A sum of squares for the transverse-field Ising model on a triangle

Each site has a spin ½ with Pauli matrices X, Y, Z, and a string is a product of these. Enclose the lowest eigenvalue E₀ of
  (a) H = Z₁Z₂ + Z₁Z₃ + Z₂Z₃ − 2X₁ − 2X₂ − 2X₃
  (b) H = 4Z₁Z₂ + 4Z₁Z₃ + 4Z₂Z₃ − 3X₁ − 3X₂ − 3X₃
  (c) H = −4Z₁Z₂ − 4Z₁Z₃ − 4Z₂Z₃ − X₁ − X₂ − X₃
  (d) H = −Z₁Z₂ − Z₁Z₃ − Z₂Z₃ − X₁ − X₂ − X₃

Bounds are rounded outwards (lower ones down, upper ones up). Percentages come from the rounded numbers as printed.

(a) Giving each term its own lowest eigenvalue, E₀ ≥ −9. The aim is to write the energy as a constant plus squares A†A, whose means cannot be negative. H is unchanged by the site permutations (1 2 3) and (1 2). Average the ground state over the group that these generate, and write ≃ between operators that then have equal means. Then H ≃ 3Z₁Z₂ − 6X₁. In A†A, two strings with real coefficients leave a cross term only if they commute, and a relative factor i reverses that. Take
  A₁ = 4 − 4X₂ + iZ₁Y₂ + iY₂Z₃
    A₁†A₁ = 34 − 32X₂ + 8Z₁Z₂ + 8Z₂Z₃ + 2Z₁Z₃ ≃ 34 − 32X₁ + 18Z₁Z₂
Let W = A₁†A₁, and compare it with the energy term by term:
operator | coefficient in W | in 6H
Z₁Z₂ | 18 | 18
X₁ | −32 | −36
1 | 34 | 0
So 6H ≃ W − 34 − 4X₁. As ⟨W⟩ ≥ 0 and no string's mean exceeds 1 in size, E₀ ≥ (−34 − 4)/6 = −19/3 ≥ −6.3334.

For an upper bound, take the state (unnormalized, with Z = 1 on ↑):
  2|↑↑↑⟩ + 3|↑↑↓⟩ + 3|↑↓↑⟩ + 3|↑↓↓⟩ + 3|↓↑↑⟩ + 3|↓↑↓⟩ + 3|↓↓↑⟩ + 2|↓↓↓⟩ on sites 1, 2 and 3, with ⟨X₁⟩ = ⟨X₂⟩ = ⟨X₃⟩ = 30/31, ⟨Z₁Z₂⟩ = ⟨Z₁Z₃⟩ = ⟨Z₂Z₃⟩ = −5/31
This gives ⟨H⟩ = −5/31 − 5/31 − 5/31 − 2·(30/31) − 2·(30/31) − 2·(30/31) = −195/31 ≤ −6.2903.

Hence −6.3334 ≤ E₀ ≤ −6.2903, a gap of 0.69% of the trial energy's depth below the spectrum's mean (at 0). Numerically (uncertified) E₀ ≈ −6.2915, so the lower bound has 97% of the slack.

(b) Term by term, E₀ ≥ −21. Average as before. Then H ≃ 12Z₁Z₂ − 9X₁. Take
  A₁ = 7 + Z₁Z₂ + Z₁Z₃ + 3Z₂Z₃ − 6X₂ + 2iZ₁Y₂
    A₁†A₁ = 100 + 44Z₁Z₂ + 20Z₁Z₃ + 44Z₂Z₃ − 80X₂ ≃ 100 + 108Z₁Z₂ − 80X₁
Let W = A₁†A₁:
operator | in W | in 9H
Z₁Z₂ | 108 | 108
X₁ | −80 | −81
1 | 100 | 0
So 9H ≃ W − 100 − X₁. Thus E₀ ≥ (−100 − 1)/9 = −101/9 ≥ −11.2223.

For an upper bound, take the state:
  2|↑↑↑⟩ + 5|↑↑↓⟩ + 5|↑↓↑⟩ + 5|↑↓↓⟩ + 5|↓↑↑⟩ + 5|↓↑↓⟩ + 5|↓↓↑⟩ + 2|↓↓↓⟩ on sites 1, 2 and 3, with ⟨X₁⟩ = ⟨X₂⟩ = ⟨X₃⟩ = 70/79, ⟨Z₁Z₂⟩ = ⟨Z₁Z₃⟩ = ⟨Z₂Z₃⟩ = −21/79
This gives ⟨H⟩ = 4·(−21/79) + 4·(−21/79) + 4·(−21/79) − 3·(70/79) − 3·(70/79) − 3·(70/79) = −882/79 ≤ −11.1645.

Hence −11.2223 ≤ E₀ ≤ −11.1645, a gap of 0.52% of the trial energy's depth below the spectrum's mean (at 0). Numerically E₀ ≈ −11.1655, so the lower bound has 98% of the slack.

(c) Term by term, E₀ ≥ −15. Average as before. Then H ≃ −12Z₁Z₂ − 3X₁. Take
  A₁ = 10 − 10Z₂Z₃ − X₂ + 2iY₁Z₂ − 2iY₁Z₃ + 2iZ₂Y₃
    A₁†A₁ = 213 − 208Z₂Z₃ − 20X₂ − 40X₃ − 4Y₁Y₂ − 4Y₂Y₃ + 8Y₁Y₃ ≃ 213 − 208Z₁Z₂ − 60X₁
Let W = A₁†A₁:
operator | in W | in 20H
Z₁Z₂ | −208 | −240
X₁ | −60 | −60
1 | 213 | 0
So 20H ≃ W − 213 − 32Z₁Z₂. Thus E₀ ≥ (−213 − 32)/20 = −49/4 = −12.25.

For an upper bound, take the state:
  |↓↓↓⟩ on sites 1, 2 and 3, with ⟨X₁⟩ = ⟨X₂⟩ = ⟨X₃⟩ = 0, ⟨Z₁Z₂⟩ = ⟨Z₁Z₃⟩ = ⟨Z₂Z₃⟩ = 1
This gives ⟨H⟩ = −4 − 4 − 4 = −12.

Hence −12.25 ≤ E₀ ≤ −12, a gap of 2.1% of the trial energy's depth below the spectrum's mean (at 0). Numerically E₀ ≈ −12.2111, so the upper bound has 84% of the slack.

(d) Term by term, E₀ ≥ −6. Average as before. Then H ≃ −3Z₁Z₂ − 3X₁. Take
  A₁ = 2Z₁Z₃ − 2X₃ − iZ₁Y₂ − 3iZ₁Y₃
    A₁†A₁ = 18 − 12X₃ − 12Z₁Z₃ + 6Y₂Y₃ ≃ 18 − 12X₁ − 12Z₁Z₂ + 6Y₁Y₂
  A₂ = 2Z₁ − 2Z₂ − iY₁ + iY₂
    A₂†A₂ = 10 − 8Z₁Z₂ − 4X₁ − 4X₂ − 2Y₁Y₂ ≃ 10 − 8Z₁Z₂ − 8X₁ − 2Y₁Y₂
Let W = A₁†A₁ + 3A₂†A₂:
operator | in W | in 12H
Z₁Z₂ | −12 + 3·(−8) = −36 | −36
X₁ | −12 + 3·(−8) = −36 | −36
Y₁Y₂ | 6 + 3·(−2) = 0 | 0
1 | 18 + 3·10 = 48 | 0
So 12H ≃ W − 48. As ⟨W⟩ ≥ 0, E₀ ≥ −4.

For an upper bound, take the state:
  3|↑↑↑⟩ + |↑↑↓⟩ + |↑↓↑⟩ + |↑↓↓⟩ + |↓↑↑⟩ + |↓↑↓⟩ + |↓↓↑⟩ + 3|↓↓↓⟩ on sites 1, 2 and 3, with ⟨X₁⟩ = ⟨X₂⟩ = ⟨X₃⟩ = ⟨Z₁Z₂⟩ = ⟨Z₁Z₃⟩ = ⟨Z₂Z₃⟩ = 2/3
This gives ⟨H⟩ = −2/3 − 2/3 − 2/3 − 2/3 − 2/3 − 2/3 = −4. The bounds meet, so E₀ = −4.